Ten quantum particles joined as a tree with five leaves: bounds from springs

Ten distinguishable particles of mass 1, except that number 9 has mass 4, move in the one-dimensional continuum at zero total momentum. They are bonded along 1–2, 1–3, 1–6, 2–7, 3–4, 3–5, 7–8, 7–10, 8–9, and H = Σpᵢ²/2mᵢ + Σ_bonds v(r), with ħ = 1. Bound the ground-state energy E for v = √r and v = r⁴.

Bounds are rounded outwards (lower ones down, upper ones up), and the constants in their formulas in the safe direction. Percentages come from the printed numbers.

If the kinetic energy is at least Σap², with each p conjugate to its bond, then E is at least the sum of the lowest levels e(a) of ap² + v. The naive split divides each particle's 1/2m equally among its bonds. Any springs kr²/2 on the bonds give a split that wastes nothing: if their ground state has ⟨r²⟩ = (1/2)D on a bond, then a = kD²/2 and p = Σₗ⟨rₗ·r⟩pₗ/⟨r²⟩ (optimized Hall–Post). In the tables D, a and e are rounded down in turn, and sums count each bond of a row. For k = 1 the normal modes' z = ω² solve (z − 1)(4z⁸ − 65z⁷ + 419z⁶ − 1371z⁵ + 2427z⁴ − 2301z³ + 1089z² − 223z + 13) = 0, and are 0.0930, 0.369, 0.597, 1, 1.40, 1.92, 3.03, 4.14, 4.70, so Σω = ΣD ≈ 11.20.
bonds | naive a | D | a
1–2 | 1/6 + 1/4 = 5/12 | 1.23011 | 0.75658
1–3 | 1/6 + 1/6 = 1/3 | 1.20744 | 0.72895
1–6 | 1/6 + 1/2 = 2/3 | 1.32320 | 0.87542
2–7 | 1/4 + 1/6 = 5/12 | 1.22978 | 0.75617
3–4, 3–5 | 1/6 + 1/2 = 2/3 | 1.32631 | 0.87954
7–8 | 1/6 + 1/4 = 5/12 | 1.22343 | 0.74839
7–10 | 1/6 + 1/2 = 2/3 | 1.32355 | 0.87589
8–9 | 1/4 + 1/8 = 3/8 | 1.00751 | 0.50753

For v = √r, scaling gives e(a) ≥ 1.05961 a^(1/5). The best springs obey k ∝ 1/D^(3/4), solved by iteration (0.1 s) and rounded.
bond | naive e | e at k = 1 | tuned k | D | a | e
1–2 | 0.8894 | 1.00211 | 0.8 | 1.37702 | 0.75847 | 1.00261
1–3 | 0.8505 | 0.99468 | 0.81 | 1.34986 | 0.73795 | 0.99712
1–6 | 0.9770 | 1.03178 | 0.73 | 1.54355 | 0.86962 | 1.03041
2–7 | 0.8894 | 1.00200 | 0.8 | 1.37567 | 0.75698 | 1.00221
3–4 (×2) | 0.9770 | 1.03275 | 0.73 | 1.54923 | 0.87604 | 1.03193
7–8 | 0.8894 | 0.99993 | 0.81 | 1.34966 | 0.73774 | 0.99707
7–10 | 0.9770 | 1.03189 | 0.73 | 1.54327 | 0.86931 | 1.03034
8–9 | 0.8708 | 0.92520 | 1 | 1.02023 | 0.52043 | 0.92986
Summing over bonds gives E ≥ 8.2975 (naive), 9.05309 (k = 1) and 9.05348 (tuned k). Parabolas α + 0.741 kr²/2 that touch v lie above it, so envelope theory gives Σα + (1/2)Σω ≤ 6.4089 + 4.9622 × √0.741, and E ≤ 10.6805. A Gaussian with variances sD has ⟨H⟩ ≤ 1.2406/s + 8.0472 s^(1/4), so E ≤ 9.1320 at s = 0.679. Write it as exp(−ρ²/4s). Any function of this hyperradius ρ sees at most −0.55138∇² + 4.7456 √ρ in 9 dimensions, the operator that reproduces those terms, so E ≤ 9.1160. On a tree, a product of two-body ground states has no cross terms, so E ≤ 8 e(1) + e(5/8) ≤ 9.4416, as e(1) ≤ 1.05962.
Thus 9.05348 ≤ E ≤ 9.1160. Relative to the best upper bound, the three splits fall short by 9.0%, 0.69% and 0.69%, and the envelope misses by 17%. Tuning the springs closes under 1% of the gap left at k = 1.

For v = r⁴, scaling gives e(a) ≥ 1.06036 a^(2/3). The best springs obey k ∝ D, solved by iteration (0.09 s) and rounded.
bond | naive e | e at k = 1 | tuned k | D | a | e
1–2 | 0.5915 | 0.88042 | 0.95 | 1.26126 | 0.75561 | 0.87966
1–3 | 0.5097 | 0.85885 | 0.94 | 1.24065 | 0.72342 | 0.85450
1–6 | 0.8092 | 0.97035 | 1 | 1.32570 | 0.87874 | 0.97280
2–7 | 0.5915 | 0.88010 | 0.95 | 1.26119 | 0.75553 | 0.87960
3–4 (×2) | 0.8092 | 0.97339 | 1 | 1.32783 | 0.88156 | 0.97488
7–8 | 0.5915 | 0.87405 | 0.95 | 1.26131 | 0.75567 | 0.87971
7–10 | 0.8092 | 0.97070 | 1 | 1.32614 | 0.87932 | 0.97323
8–9 | 0.5514 | 0.67467 | 0.83 | 1.09649 | 0.49895 | 0.66704
Summing over bonds gives E ≥ 6.0724 (naive), 8.05592 (k = 1) and 8.05630 (tuned k). Parabolas α + 1.92 kr²/2 that touch v lie below it, so envelope theory gives Σα + (1/2)Σω ≥ −1.9078 + 5.4892 × √1.92, and E ≥ 5.6982. A Gaussian with variances sD has ⟨H⟩ ≤ 1.3724/s + 43.669 s², so E ≤ 8.2190 at s = 0.25. Functions of its hyperradius see at most −0.60996∇² + 0.44111 ρ⁴ in 9 dimensions, so E ≤ 8.1706. On a tree, a product of two-body ground states has no cross terms, so E ≤ 8 e(1) + e(5/8) ≤ 9.2581, as e(1) ≤ 1.06037.
Thus 8.05630 ≤ E ≤ 8.1706. Relative to the best upper bound, the three splits fall short by 26%, 1.4% and 1.4%, and the envelope misses by 30%. Tuning the springs closes under 1% of the gap left at k = 1.